Quantum free energy of two coupled double wells at T = 1/2

With ħ and Boltzmann's constant 1, H = (p_x² + p_y²)/2 + V on the whole plane, and V = −2x² − xy − 2y² + x⁴ + y⁴. Bound F = −T ln Z, where Z = tr e^(−H/T).

Bounds are rounded outwards (lower ones down, upper ones up), and the gaps between them come from the printed numbers, unless stated otherwise.

Take a Gaussian state centred at 0 with covariances [1/2, 1/6; 1/6, 1/2] in position and [3/4, −1/8; −1/8, 3/4] in momentum. By Wick, ⟨x⁴⟩ = 3/4, ⟨y⁴⟩ = 3/4, ⟨x²⟩ = 1/2, ⟨xy⟩ = 1/6 and ⟨y²⟩ = 1/2, so ⟨H⟩ = 3/4 + 3/4 + 3/4 − 1 − 1/6 − 1 = 1/12. The covariances' product has eigenvalues (n + ½)² = 7/24, 5/12, and those Bose occupations give the entropy S = Σ[(n + 1)ln(n + 1) − n ln n] ≈ 0.6058. Any state has ⟨H⟩ − TS ≥ F (Gibbs–Bogoliubov), so F ≤ −0.2195.

Oscillator states |n,m⟩ of frequencies 12/5 and 12/5 about (4/5, 4/5) have ⟨H⟩ ≈ 0.2604n² + 0.2604m² + 2.227n + 2.227m − 0.1537, whose lowest values are −0.154, 2.334, 2.334, 4.821, 5.342, 5.342. By Peierls's inequality their Boltzmann factors sum to at most Z, so all those with n, m ≤ 17 together give F ≤ −0.1606.

From below, V = (3/5)x² − xy + (3/5)y² − 169/50 + P with P = (x² − 13/10)² + (y² − 13/10)² ≥ 0. Dropping P lowers every level, and leaves a harmonic well with floor −169/50, Hessian [6/5, −1; −1, 6/5] and ω² = 1/5, 11/5. The floor plus Σ T ln(2 sinh(ω/2T)), about −3.38000 − 0.03923 + 0.71519, gives F ≥ −2.7041.

Golden–Thompson, tr e^(A+B) ≤ tr e^A e^B, puts F above its classical value: Z ≤ (T/2π) ∫e^(−V/T). The first factor is 0.079577, and interval arithmetic puts the integral at most 354.87, so F ≥ −1.6704.

Jensen's inequality for paths about their centroid (Feynman–Hibbs) smears V with variance 1/(12T) = 1/6 into x⁴ + y⁴ − x² − xy − y² − 1/2. The same formula then bounds Z from below, with an integral of at least 35.175, so F ≤ −0.5146.

Another split, picked for its gap in a larger basis, is V = (8/3)x² − xy + (8/3)y² − 98/9 + P with P = (x² − 7/3)² + (y² − 7/3)². Now keep P, and let Π project on the harmonic well's states of few quanta. The levels of ΠHΠ bound F from above. Replacing P by the smaller PΠ(ΠPΠ)⁻¹ΠP (Bazley–Fox) bounds it from below, and changes only finitely many harmonic levels, so the rest sum exactly. Gaps are relative to the estimated mean energy above V's minimum, Δ ≈ 2.86.
quanta | states | F ≥ | F ≤ | gap/Δ | time
1 | 3 | −4.762 | 0.344 | 179% | <0.01 s
2 | 6 | −2.926 | −0.313 | 91% | <0.01 s
4 | 15 | −0.831 | −0.633 | 6.9% | <0.01 s
6 | 28 | −0.735 | −0.700 | 1.2% | <0.01 s
8 | 45 | −0.7218 | −0.7159 | 0.21% | 0.01 s
12 | 91 | −0.71984 | −0.71963 | 0.0073% | 0.03 s
16 | 153 | −0.7197754 | −0.7197669 | 0.00030% | 0.07 s
22 | 276 | −0.7197729 | −0.7197727 | 7.0×10⁻⁶% | 0.3 s
With 28 states the first levels lie in [−0.49, −0.46], [−0.19, −0.11], [0.97, 1.02], [1.02, 1.09], [2.29, 2.33], [2.42, 2.70]. With the first split, 45 states would leave an unrounded gap of 21% of Δ. That split's harmonic bound beats the first row's lower bound.

These are the bounds on F over a range of temperatures, with each simple method's parameters chosen anew.
T | harmonic: F ≥ | classical: F ≥ | 276 states | Gaussian: F ≤ | Peierls: F ≤ | Hibbs: F ≤
1 | −3.547 | −1.859 | [−1.340, −1.339] | −0.721 | −0.771 | −1.287
1/2 | −2.705 | −1.671 | [−0.720, −0.719] | −0.219 | −0.160 | −0.514
1/4 | −2.449 | −2.022 | [−0.537, −0.536] | −0.162 | −0.153 | −0.045
1/8 | −2.378 | −2.396 | [−0.485, −0.484] | −0.162 | −0.154 | 0.696